Effective mass along ∇x from the ground state's density, in a hexagonal lattice with plane group p3m1

In the infinite continuum, H = −∇² + (∇²√ρ)/√ρ has ground state √ρ, where

ρ = 1 − 0.15 C₁ − 0.2 C₂ + 0.2 C₃
C₁ = cos x + cos y + cos(x − y)
C₂ = sin x − sin y − sin(x − y)
C₃ = cos 2x + cos 2y + cos(2x − 2y)

The coordinates are the phases of the reciprocal basis vectors, in which ∇² = ∂x² + ∂x∂y + ∂y². For small k along ∇x the lowest band is φ|k|². Bound φ = m/m*, which is also a mean-field condensate's superfluid fraction at this density.

Bounds are rounded outwards (lower ones down, upper ones up). Percentages come from the printed numbers.

For periodic u, the state √ρ exp(iκ(x + u)) has energy κ²J, where J = ⟨ρ|∇(x + u)|²⟩ is a mean over the cell. The best u is exact to order κ², so φ = min J. Subdividing the cell proves 0.4 ≤ ρ ≤ 1.83, so φ ≥ 0.4. By Cauchy–Schwarz, any conserved current also gives a lower bound. A uniform one gives φ ≥ 1/⟨1/ρ⟩ ≥ 0.85. At fixed x, ρ averages to 1 − 0.15 cos x − 0.2 sin x + 0.2 cos 2x, so the best u(x) gives the harmonic mean of that, φ ≤ 0.943.

Any u has a residual r = ∇·ρ∇(x + u), and correcting it would lower J by exactly ⟨r (−∇·ρ∇)⁻¹ r⟩. Replacing ρ there by its extremes puts the minimum between J − R/0.4 and J − R/1.83, where R = ⟨r (−∇²)⁻¹ r⟩. These 21 waves are needed, with −∇²f = tf:

wave | t | mean square
f₁ = cos x | 1 | 1/2
f₂ = sin x | 1 | 1/2
f₃ = cos y + cos(x − y) | 1 | 1
f₄ = sin y + sin(x − y) | 1 | 1
f₅ = sin 2x | 4 | 1/2
f₆ = sin 2y + sin(2x − 2y) | 4 | 1
f₇ = cos(2x − y) + cos(x + y) | 3 | 1
f₈ = sin(2x − y) + sin(x + y) | 3 | 1
f₉ = cos(x − 2y) | 3 | 1/2
f₁₀ = cos 2x | 4 | 1/2
f₁₁ = cos 2y + cos(2x − 2y) | 4 | 1
f₁₂ = cos(3x − y) + cos(2x + y) | 7 | 1
f₁₃ = sin(3x − y) + sin(2x + y) | 7 | 1
f₁₄ = cos(3x − 2y) + cos(x + 2y) | 7 | 1
f₁₅ = sin(3x − 2y) + sin(x + 2y) | 7 | 1
f₁₆ = cos(2x − 3y) + cos(x − 3y) | 7 | 1
f₁₇ = cos 3x | 9 | 1/2
f₁₈ = sin 3x | 9 | 1/2
f₁₉ = cos 3y + cos(3x − 3y) | 9 | 1
f₂₀ = sin(4x − 2y) + sin(2x + 2y) | 12 | 1
f₂₁ = sin 4x | 16 | 1/2

∇x·∇C₁ = −f₂ − 0.5 f₄, ∇x·∇C₂ = f₁ − 0.5 f₃ and ∇x·∇C₃ = −2 f₅ − f₆. So u = 0 has r = −0.2 f₁ + 0.15 f₂ + 0.1 f₃ + 0.075 f₄ − 0.4 f₅ − 0.2 f₆ and R = 0.2²×(1/2)/1 + 0.15²×(1/2)/1 + 0.1²×1/1 + 0.075²×1/1 + 0.4²×(1/2)/4 + 0.2²×1/4 ≈ 0.07688, giving 0.807 ≤ φ ≤ 0.958, which gains nothing from below. Next vary u in f₁, f₂, f₃ and f₅.

−∇·(C₁∇f₁) = (1/4) f₃ + (3/4) f₇ + f₁₀
−∇·(C₂∇f₁) = (1/4) f₄ + f₅ − (3/4) f₈
−∇·(C₃∇f₁) = −(1/2) f₁ + f₁₄ + (3/2) f₁₇
−∇·(C₁∇f₂) = (1/4) f₄ + f₅ + (3/4) f₈
−∇·(C₂∇f₂) = −(1/4) f₃ + (3/4) f₇ − f₁₀
−∇·(C₃∇f₂) = (1/2) f₂ + f₁₅ + (3/2) f₁₈
−∇·(C₁∇f₃) = (1/2) f₁ + (1/4) f₃ + (3/4) f₇ + (3/2) f₉ + f₁₁
−∇·(C₂∇f₃) = −(1/2) f₂ + (1/4) f₄ − f₆ + (3/4) f₈
−∇·(C₃∇f₃) = −(1/2) f₃ + f₁₂ + f₁₆ + (3/2) f₁₉
−∇·(C₁∇f₅) = f₂ + (3/2) f₈ + (5/2) f₁₃ + 3 f₁₈
−∇·(C₂∇f₅) = f₁ − (3/2) f₇ + (5/2) f₁₂ − 3 f₁₇
−∇·(C₃∇f₅) = f₆ + 3 f₂₀ + 4 f₂₁

With coefficients c₁, c₂, c₃ and c₅, J = 1 + 0.2 c₁ − 0.15 c₂ − 0.2 c₃ + 0.4 c₅ + 0.45 c₁² − 0.075 c₁c₃ − 0.2 c₁c₅ + 0.55 c₂² + 0.1 c₂c₃ − 0.15 c₂c₅ + 0.8625 c₃² + 2 c₅². Near its minimum, u = −0.24 f₁ + 0.11 f₂ + 0.1 f₃ − 0.11 f₅ has J ≈ 0.9363 and
r = 0.0015 f₁ + 0.0025 f₂ − 0.00075 f₃ + 0.072125 f₄ + 0.0085 f₅ − 0.198 f₆ + 0.03375 f₇ + 0.038625 f₈ + 0.0225 f₉ − 0.058 f₁₀ + 0.015 f₁₁ − 0.075 f₁₂ − 0.04125 f₁₃ + 0.048 f₁₄ − 0.022 f₁₅ − 0.02 f₁₆ + 0.138 f₁₇ − 0.0825 f₁₈ − 0.03 f₁₉ + 0.066 f₂₀ + 0.088 f₂₁.
Then R ≈ 0.0201 (its largest parts being 49% from f₆, 26% from f₄ and 5.3% from f₁₇), so 0.886 ≤ φ ≤ 0.926. The best u has the symmetry of ∇x·∇ρ, and all such waves up to a cutoff give:

symmetrized waves in u | J ≤ | φ ≥ | φ ≤ | width/(1 − φ) | time
11 with t ≤ 4 | 0.921 | 0.907 | 0.918 | 13% | 0.8 ms
30 with t ≤ 13 | 0.9160 | 0.9146 | 0.9157 | 1.3% | 0.9 ms
69 with t ≤ 36 | 0.915322 | 0.915269 | 0.915311 | 0.050% | 1 ms
155 with t ≤ 79 | 0.91529981 | 0.91529961 | 0.91529977 | 0.00019% | 2 ms

So 1.09253824 ≤ m*/m ≤ 1.09253844. Second order in ρ − 1 gives 1 − 0.07688, which is provably too high, by about 9.2% of 1 − φ.

Changing the modulation gives:

ρ | second order | certified φ
1 − 0.075 C₁ − 0.1 C₂ + 0.1 C₃ | 0.9808 | [0.9803, 0.9804]
1 + 0.075 C₁ + 0.1 C₂ − 0.1 C₃ | 0.9808 | [0.9802, 0.9803]
1 − 0.2 C₂ + 0.2 C₃ | 0.9400 | [0.9228, 0.9229]
1 − 0.15 C₁ + 0.2 C₃ | 0.9531 | [0.9564, 0.9565]
1 − 0.15 C₁ − 0.2 C₂ | 0.9531 | [0.9536, 0.9537]